Consistent marginals for the spin-(2, ½) Heisenberg two-leg ladder with biquadratic exchange

Each cell n ∈ ℤ has spins aₙ and bₙ of lengths 2 and ½ (ħ = 1), and

H = Σₙ [aₙ·aₙ₊₁ + bₙ·bₙ₊₁ + aₙ·bₙ − 0.1 (aₙ·aₙ₊₁)²].

Bound the ground-state energy per cell, e, by requiring a cluster's density matrix to look translation invariant.

Gaps and percentages come from the printed, rounded numbers, unless stated otherwise.

On the consecutive sites a₁, b₁, a₂, b₂, a₃ (written a₁…a₃), sharing each term equally among its copies gives

K = (1/2) (a₁·a₂ + a₂·a₃ + a₁·b₁ + a₂·b₂) + b₁·b₂ − (1/20) [(a₁·a₂)² + (a₂·a₃)²],

whose translates add up to H. The lowest sectors of K begin at −7.593 for total spin 1 (12 multiplets), −9.10312 for 2 (17) and −7.521 for 3 (16). So e ≥ −9.1032 (bounds are verified and rounded outwards). Averaged over translations, the true state has the same reduced density matrix (marginal) on a₁b₁a₂ and a₂b₂a₃, and minimizing ⟨K⟩ under that condition raises the bound to −9.0610. To see what matters, each row below requires one more operator to have the same mean on all its copies in the cluster. Each was picked for its gain and simplicity, from up to 13 tried at that step.

operator | copies' means in the previous optimal density matrix | e ≥ | part of the full gain so far | lost if only this row is dropped (from unrounded values)
aₙ·bₙ | −1.20, −1.01 | −9.0677 | 84% | 47%
bₙ·aₙ₊₁ | 0.920, 0.902 | −9.0628 | 96% | 4%
{bₙ·aₙ, aₙ·aₙ₊₁} (anticommutator) | 9.84, 10.00 | −9.0623 | 97% | 3%
{aₙ·aₙ₊₁, aₙ₊₁·bₙ} (anticommutator) | −8.929, −8.863 | −9.0615 | 99% | 2%

The multipliers of these conditions add terms that cancel between translates. Rounded, they give the certificate

K′ = 0.5 a₁·a₂ + 0.5 a₂·a₃ + b₁·b₂ + 0.02 a₁·b₁ + 0.98 a₂·b₂ − 0.05 (a₁·a₂)² − 0.05 (a₂·a₃)² + 0.32 b₁·a₂ − 0.32 b₂·a₃ − 0.02 {b₁·a₁, a₁·a₂} + 0.02 {b₂·a₂, a₂·a₃} − 0.02 {a₁·a₂, a₂·b₁} + 0.02 {a₂·a₃, a₃·b₂}.

The lowest sectors of K′ begin at −7.162 for total spin 1, −9.0622 for 2 and −8.942 for 3. So e ≥ −9.0622. The last row's −9.0615 uses the multipliers before rounding, and the full −9.0610 uses all the conditions, in separate certificates.

Matrix-product states of bond dimension χ give e ≤ −8.184 (χ = 2), −8.406 (χ = 4), −8.501 (χ = 8), −8.535 (χ = 16) and −8.545 (χ = 32). The best product state found has −7.250, so the correlation energy is about 1.295. The table's three lower bounds impose no condition, equal means for the terms of H, and equal marginals. The gap from the third to −8.545 is given relative to the correlation energy.

best cluster tried of each length | states | no condition | terms of H | marginals | gap | time
a₁…b₂ | 100 | −10.837 | −10.837 | −10.837 | 177% | 0.1 s
a₁…a₃ | 500 | −9.1032 | −9.0677 | −9.0610 | 40% | 0.4 s
b₁…a₄ | 1000 | −9.024 | −9.002 | −8.936 | 30% | 0.5 s
a₁…a₄ | 5000 | −9.120 | −8.949 | −8.922 | 29% | 2 s
a₁…b₄ | 10000 | −9.152 | −8.941 | −8.922 | 29% | 8 s

Hence −8.922 ≤ e ≤ −8.545. The lower bound comes from the marginals on a₁…a₄, by a separate certificate that is not printed. On a₁…b₄, operators outside H close 5% of the gap left at −8.941.

uncertified mean | optimum on 5 spins | on 8 | trial state
aₙ·aₙ₊₁ | −4.921 | −4.854 | −4.654
bₙ·bₙ₊₁ | −0.482 | −0.374 | −0.339
aₙ·bₙ | −1.066 | −1.151 | −1.156
(aₙ·aₙ₊₁)² | 25.922 | 25.423 | 23.976
bₙ·aₙ₊₁ | 0.917 | 0.934 | 0.931
{bₙ·aₙ, aₙ·aₙ₊₁} | 9.932 | 10.574 | 10.179
{aₙ·aₙ₊₁, aₙ₊₁·bₙ} | −8.892 | −9.104 | −8.832

The optimum has entropy 2.35 bits on a₁…a₃ but 3.06 on a₁b₁a₂, a drop that no translation-invariant state can have. On a₁…b₄ the drop is 2.7 bits.

With coefficient g on O = (aₙ·aₙ₊₁)², equal marginals within a₁…a₄ and freshly optimized trial states with χ ≤ 16 give:

g | e ≥ | e ≤ | product state | gap | ⟨O⟩ at the optimum | in the trial state
−0.05 | −7.656 | −7.344 | −6.250 | 29% | 25.189 | 23.696
−0.1 | −8.922 | −8.535 | −7.250 | 30% | 25.423 | 23.935
−0.15 | −10.198 | −9.737 | −8.250 | 31% | 25.601 | 24.101
−0.2 | −11.481 | −10.945 | −9.250 | 32% | 25.744 | 24.226
−0.3 | −14.068 | −13.377 | −11.250 | 32% | 25.967 | 24.406